16 free fermions in an undecomino

A B · · ·
C D E F ·
G H I J K

A to K are unit squares. Spinless fermions fill the lowest 16 levels λₙ of the continuum −∇² in their union, which has hard walls. Bound each level and the total energy. Which particle numbers close a shell?

Bounds, including those on the gaps between levels, are rounded outwards (lower ones down, upper ones up). Gaps and percentages come from the printed bounds.

With area 11, the Li–Yau bound on the sum is 2π×16²/11 ≥ 146.2. Cutting the region into rectangles, and freeing each side that isn't entirely wall, lowers every level. A rectangle's levels are π² times the sum of (half-waves/length)² along x and y:

piece | size | hard on | levels/π²
ABCDGH | 2×3 | left, bottom, top | (1/4)² + (1/3)² = 25/144; (1/4)² + (2/3)² = 73/144; (3/4)² + (1/3)² = 97/144; (3/4)² + (2/3)² = 145/144; (1/4)² + 1 = 17/16; (3/4)² + 1 = 25/16; (5/4)² + (1/3)² = 241/144; (1/4)² + (4/3)² = 265/144; (5/4)² + (2/3)² = 289/144; too high: (3/4)² + (4/3)² = 337/144
EFIJ | 2×2 | bottom, top | 0 + (1/2)² = 1/4; (1/2)² + (1/2)² = 1/2; 0 + 1 = 1; (1/2)² + 1 = 5/4; 1 + (1/2)² = 5/4; 1 + 1 = 2; too high: 0 + (3/2)² = 9/4
K | 1×1 | right, bottom, top | (1/2)² + 1 = 5/4; too high: (3/2)² + 1 = 13/4

Hard partitions raise every level:

piece | size | levels/π²
AB | 2×1 | (1/2)² + 1 = 5/4; 1 + 1 = 2; too high: (3/2)² + 1 = 13/4
CDEFGHIJ | 4×2 | (1/4)² + (1/2)² = 5/16; (1/2)² + (1/2)² = 1/2; (3/4)² + (1/2)² = 13/16; (1/4)² + 1 = 17/16; (1/2)² + 1 = 5/4; 1 + (1/2)² = 5/4; (3/4)² + 1 = 25/16; (5/4)² + (1/2)² = 29/16; 1 + 1 = 2; (1/4)² + (3/2)² = 37/16; (1/2)² + (3/2)² = 5/2; (3/2)² + (1/2)² = 5/2; (5/4)² + 1 = 41/16; too high: (3/4)² + (3/2)² = 45/16
K | 1×1 | 1 + 1 = 2; too high: 1 + 2² = 5

Crouzeix–Raviart levels μₙ on triangles of diameter at most h give 1/λₙ ≤ 1/μₙ + (0.1893h)² (Liu). This proves λ₁₉ ≥ 28.2, which lets the Lehmann–Goerisch method turn 18 piecewise polynomial Ritz functions into lower bounds. Level by level, there are four lower bounds and two upper ones:

n | ≥ cut | ≥ enclosing 5×3 box | ≥ Liu | ≥ Lehmann | ≤ Ritz | ≤ partitioned
1 | 1.71 | 1.49 | 2.51 | 2.5316 | 2.5317 | 3.09
2 | 2.46 | 2.67 | 4.14 | 4.1678 | 4.1679 | 4.94
3 | 4.93 | 4.64 | 6.24 | 6.2902 | 6.2903 | 8.02
4 | 5.00 | 4.78 | 7.50 | 7.5820 | 7.5821 | 10.49
5 | 6.64 | 5.96 | 10.23 | 10.3556 | 10.3557 | 12.34
6 | 9.86 | 7.41 | 10.48 | 10.6024 | 10.6025 | 12.34
7 | 9.93 | 7.93 | 12.07 | 12.2058 | 12.2059 | 12.34
8 | 10.48 | 10.26 | 13.17 | 13.3533 | 13.3534 | 15.43
9 | 12.33 | 10.70 | 13.66 | 13.8471 | 13.8473 | 17.89
10 | 12.33 | 10.96 | 16.19 | 16.4580 | 16.4582 | 19.74
11 | 12.33 | 11.44 | 17.63 | 17.9168 | 17.9172 | 19.74
12 | 15.42 | 13.42 | 19.27 | 19.5894 | 19.5907 | 19.74
13 | 16.51 | 14.25 | 19.35 | 19.7391 | 19.7393 | 22.83
14 | 18.16 | 15.30 | 22.01 | 22.4885 | 22.4911 | 24.68
15 | 19.73 | 16.18 | 22.88 | 23.3177 | 23.3222 | 24.68
16 | 19.80 | 17.94 | 24.11 | 24.6537 | 24.6598 | 25.30

Below, bracketing sums the cut and partitioned columns, and the finer Liu row and the last row sum theirs. The other rows are separate runs. Rows with a polynomial degree use Lehmann–Goerisch and Ritz, on meshes that are plain or graded towards the re-entrant corners. Liu's totals are compared with the last upper bound.

method | size | total ≥ | total ≤ | gap/upper | time
bracketing | 3 and 3 pieces | 177 | 254 | 30% | –
Liu, h = 0.50 | 248 edges | 179.5 | – | 20% | 40 ms
Liu, h = 0.13 | 4160 edges | 221.4 | – | 1.7% | 0.6 s
degree 2 | 73 functions | no bound, as Ritz value 18 is 30.92 | 248.4 | – | 7 ms
degree 3 | 175 functions | 215 | 227 | 5.3% | 20 ms
degree 3, graded | 379 functions | 220.1 | 226.3 | 2.7% | 40 ms
degree 5, graded | 1671 functions | 225.099 | 225.116 | 0.0076% | 0.1 s

With λ₁₇ ≥ 25.4747, the lower bounds' mean spacing is 1.43. The widest proved gaps follow four particles (at least 2.77, or 1.9 spacings), 13 particles (at least 2.74, or 1.9 spacings) and nine particles (at least 2.61, or 1.8 spacings). Even the narrowest, after twelve particles, is at least 0.14, so all 16 levels are simple.